A one-dimensional cluster A₂B₂C with contact forces

The real line holds two bosons A of mass 3, two bosons B of mass 2 and one particle C of mass 2. H = Σpᵢ²/2mᵢ + Σgᵢⱼδ(xᵢ − xⱼ) over ten pairs (ħ = 1), where g(AA) = −1, g(AB) = −3, g(AC) = −3, g(BB) = 1 and g(BC) = −4. Is A₂B₂C stable, and where is the bottom E of its spectrum?

Decimal bounds, including those on the margin of stability, are rounded outwards (lower ones down, upper ones up). Percentages come from the printed bounds.

A pair of reduced mass μ has the cusp exp(−κ|x|), with κ = −μg: κ(AA) = 1 × 3/2 = 3/2, κ(AB) = 3 × 6/5 = 18/5, κ(AC) = 3 × 6/5 = 18/5, κ(BB) = −1 × 1 = −1 and κ(BC) = 4 × 1 = 4. So A₂ is bound at −½ × 3/2 × 1 = −3/4, AB is bound at −½ × 18/5 × 3 = −27/5, AC is bound at −½ × 18/5 × 3 = −27/5 and BC is bound at −½ × 4 × 4 = −8.

Hall–Post: the internal kinetic energy is the sum of the pairs' relative ones with weights (mᵢ + mⱼ)/12, and each weight divides that pair's energy. Dropping the BB repulsion leaves E ≥ −(3/4)/(1/2) − 4 × (27/5)/(5/12) − 2 × (27/5)/(5/12) − 2 × 8/(1/3) = −6363/50 = −127.2600.

Barta: E is at least the least Hψ/ψ of any positive ψ. The product ψ of the ten cusps cancels every δ, and decays in each gap at the rate a = Σκ of the pairs spanning it. With vᵢ = −∂ᵢ ln ψ/mᵢ, the 16 orderings up to reflection have
ordering | a | v | Hψ/ψ = −Σ½mv² | probability, rounded to sum to 1
AABBC | 123/10, 108/5, 87/5, 76/5 | −41/10, −31/10, 21/10, 11/10, 38/5 | −10301/100 | 0.0409
AABCB | 123/10, 108/5, 87/5, 51/5 | −41/10, −31/10, 21/10, 18/5, 51/10 | −8301/100 | 0.0610
AACBB | 123/10, 108/5, 112/5, 51/5 | −41/10, −31/10, −2/5, 61/10, 51/10 | −10301/100 | 0.0474
ABABC | 123/10, 153/10, 87/5, 76/5 | −41/10, −3/2, −7/10, 11/10, 38/5 | −8717/100 | 0.0578
ABACB | 123/10, 153/10, 87/5, 51/5 | −41/10, −3/2, −7/10, 18/5, 51/10 | −6717/100 | 0.0861
ABBAC | 123/10, 153/10, 203/10, 76/5 | −41/10, −3/2, −5/2, 17/10, 38/5 | −9581/100 | 0.0496
ABBCA | 123/10, 153/10, 203/10, 123/10 | −41/10, −3/2, −5/2, 4, 41/10 | −7493/100 | 0.0612
ABCAB | 123/10, 153/10, 153/10, 51/5 | −41/10, −3/2, 0, 17/10, 51/10 | −5781/100 | 0.0980
ABCBA | 123/10, 153/10, 153/10, 123/10 | −41/10, −3/2, 0, 3/2, 41/10 | −5493/100 | 0.0406
ACABB | 123/10, 203/10, 112/5, 51/5 | −41/10, −4, −7/10, 61/10, 51/10 | −10517/100 | 0.0504
ACBAB | 123/10, 203/10, 153/10, 51/5 | −41/10, −4, 5/2, 17/10, 51/10 | −7781/100 | 0.0738
BAABC | 51/5, 153/10, 87/5, 76/5 | −51/10, −17/10, −7/10, 11/10, 38/5 | −1801/20 | 0.0697
BAACB | 51/5, 153/10, 87/5, 51/5 | −51/10, −17/10, −7/10, 18/5, 51/10 | −1401/20 | 0.1039
BABAC | 51/5, 153/10, 203/10, 76/5 | −51/10, −17/10, −5/2, 17/10, 38/5 | −9869/100 | 0.0597
BACAB | 51/5, 153/10, 153/10, 51/5 | −51/10, −17/10, 0, 17/10, 51/10 | −6069/100 | 0.0591
BBAAC | 51/5, 112/5, 203/10, 76/5 | −51/10, −61/10, 7/10, 17/10, 38/5 | −2521/20 | 0.0408
The least value, in BBAAC, proves E ≥ −2521/20 = −126.0500. The probabilities go as 1/Πa, halved for ABCBA and BACAB with no separate mirror image, and averaging with their unrounded values gives E ≤ −81.4363.

The v need not be a gradient. Squaring ∂ᵢ + mᵢvᵢ proves E ≥ −max Σ½mv² whenever the separation speeds of two neighbours, before and after their exchange, add up to at least −2g: 2 for AA, 6 for AB, 6 for AC, −2 for BB and 8 for BC. The optimum rounds to this, with v reversed and negated in mirror images.
ordering | v | Σ½mv²
AABBC | −3.72, −2.72, 1.88, 0.88, 6.87 | 83.3609
AABCB | −3.96, −2.96, 1.04, 3.66, 5.67 | 83.2909
AACBB | −3.83, −2.83, 0.07, 5.45, 4.45 | 83.5266
ABABC | −4.29, −1.72, −0.32, 1.57, 7.08 | 83.30945
ABACB | −4.46, −2.31, −0.31, 3.5, 5.99 | 83.44775
ABBAC | −4.25, −1.13, −2.13, 1.98, 6.67 | 83.27705
ABBCA | −4.53, −1.35, −2.35, 3.42, 4.73 | 83.3821
ABCAB | −4.79, −2.56, 0.28, 2.47, 5.75 | 83.262
ABCBA | −4.95, −2.23, 0, 2.23, 4.95 | 83.4533
ACABB | −4.27, −3.12, −0.02, 5.28, 4.28 | 83.28115
ACBAB | −4.68, −3.47, 1.69, 2.39, 5.21 | 83.46285
BAABC | −5.15, −1.72, −0.72, 1.89, 6.93 | 83.3347
BAACB | −5.58, −1.73, −0.73, 3.14, 6.1 | 83.4947
BABAC | −4.96, −2.08, −1.49, 1.9, 6.69 | 83.4824
BACAB | −5.9, −2.13, 0, 2.13, 5.9 | 83.2307
BBAAC | −4, −5, 0.41, 1.41, 6.26 | 83.4219
In BAACB, for instance, BA has 3.85 + 2.15 = 6 with ABACB, AA has 2 × 1 = 2, AC has 3.87 + 2.13 = 6 with BACAB and CB has 2.96 + 5.04 = 8 with BAABC. Hence E ≥ −83.5266.

For an upper bound, let the rate in a gap depend freely on the two groups that it separates: a = 13 for A–AB₂C, 10.7 for B–A₂BC, 14 for C–A₂B₂, 21.1 for A₂–B₂C, 16.6 for AB–ABC, 20 for AC–AB₂, 21 for B₂–A₂C and 17.7 for BC–A₂B.
ordering | probability, rounded to sum to 1 | v | Σ½mv² | contacts Σga
AABBC | 0.0478 | −13/3, −2.7, 1.7, 1.85, 7 | 94.41 | −13 − 63.3 + 17.7 − 56 = −114.6
AABCB | 0.0626 | −13/3, −2.7, 1.7, 3.5, 5.35 | 82.86 | −13 − 63.3 − 70.8 − 42.8 = −189.9
AACBB | 0.0527 | −13/3, −2.7, 0.05, 5.15, 5.35 | 94.25 | −13 − 63.3 − 84 + 10.7 = −149.6
ABABC | 0.0608 | −13/3, −1.8, −11/30, 1.85, 7 | 84.03 | −39 − 49.8 − 53.1 − 56 = −197.9
ABACB | 0.0795 | −13/3, −1.8, −11/30, 3.5, 5.35 | 72.48 | −39 − 49.8 − 53.1 − 42.8 = −184.7
ABBAC | 0.0538 | −13/3, −1.8, −1.7, 2, 7 | 89.30 | −39 + 16.6 − 60 − 42 = −124.4
ABBCA | 0.0579 | −13/3, −1.8, −1.7, 3.5, 13/3 | 74.71 | −39 + 16.6 − 80 − 39 = −141.4
ABCAB | 0.0848 | −13/3, −1.8, 0, 59/30, 5.35 | 65.83 | −39 − 66.4 − 49.8 − 32.1 = −187.3
ABCBA | 0.0349 | −13/3, −1.8, 0, 1.8, 13/3 | 62.81 | −39 − 66.4 − 66.4 − 39 = −210.8
ACABB | 0.0557 | −13/3, −3.5, −1/3, 5.15, 5.35 | 95.73 | −39 − 60 − 63 + 10.7 = −151.3
ACBAB | 0.0704 | −13/3, −3.5, 1.7, 59/30, 5.35 | 77.73 | −39 − 80 − 49.8 − 32.1 = −200.9
BAABC | 0.0739 | −5.35, −59/30, −11/30, 1.85, 7 | 87.05 | −32.1 − 16.6 − 53.1 − 56 = −157.8
BAACB | 0.0966 | −5.35, −59/30, −11/30, 3.5, 5.35 | 75.50 | −32.1 − 16.6 − 53.1 − 42.8 = −144.6
BABAC | 0.0654 | −5.35, −59/30, −1.7, 2, 7 | 92.31 | −32.1 − 49.8 − 60 − 42 = −183.9
BACAB | 0.0515 | −5.35, −59/30, 0, 59/30, 5.35 | 68.85 | −32.1 − 49.8 − 49.8 − 32.1 = −163.8
BBAAC | 0.0517 | −5.35, −5.15, 1/3, 2, 7 | 110.3 | 10.7 − 63 − 20 − 42 = −114.3
The unrounded entries give E ≤ −82.3992, and sums of 3, 8 and 24 such functions, with identical particles told apart and then symmetrized, give −82.5167, −82.7299 and −82.8021 (3.4 s).

Against E ≤ −82.8021, relative gaps are 54% for Hall–Post, 52% for Barta and 0.70% for the unrounded v, whose bound is −83.3799 (70 ms). Dropping the BB repulsion lowers that to −87.776. Uncertified, the optimum's multipliers (and the trial state) give probability 0.088 (0.091) to BAACB, 0.074 (0.081) to ABCAB and 0.073 (0.078) to ABACB, the trial state's three likeliest orderings, while ⟨δ⟩ is 5.75 (5.89) for AA, 6.12 (6.13) for AB, 6.73 (6.66) for AC, 4.09 (4.28) for BB and 6.40 (6.30) for BC.

The same bound on the fragments gives thresholds of at least −48.9462 for B + A₂BC, at least −43.9177 for A + AB₂C, at least −30.4546 for AB + ABC, at least −27.9765 for C + A₂B₂, at least −22.5856 for BC + A₂B, at least −16.1401 for A₂ + B₂C, at least −15.1741 for AC + AB₂ and at least −14.5856 for B₂ + A₂C. So A₂B₂C is stable, by at least 33.8559, or about 41% of |E|.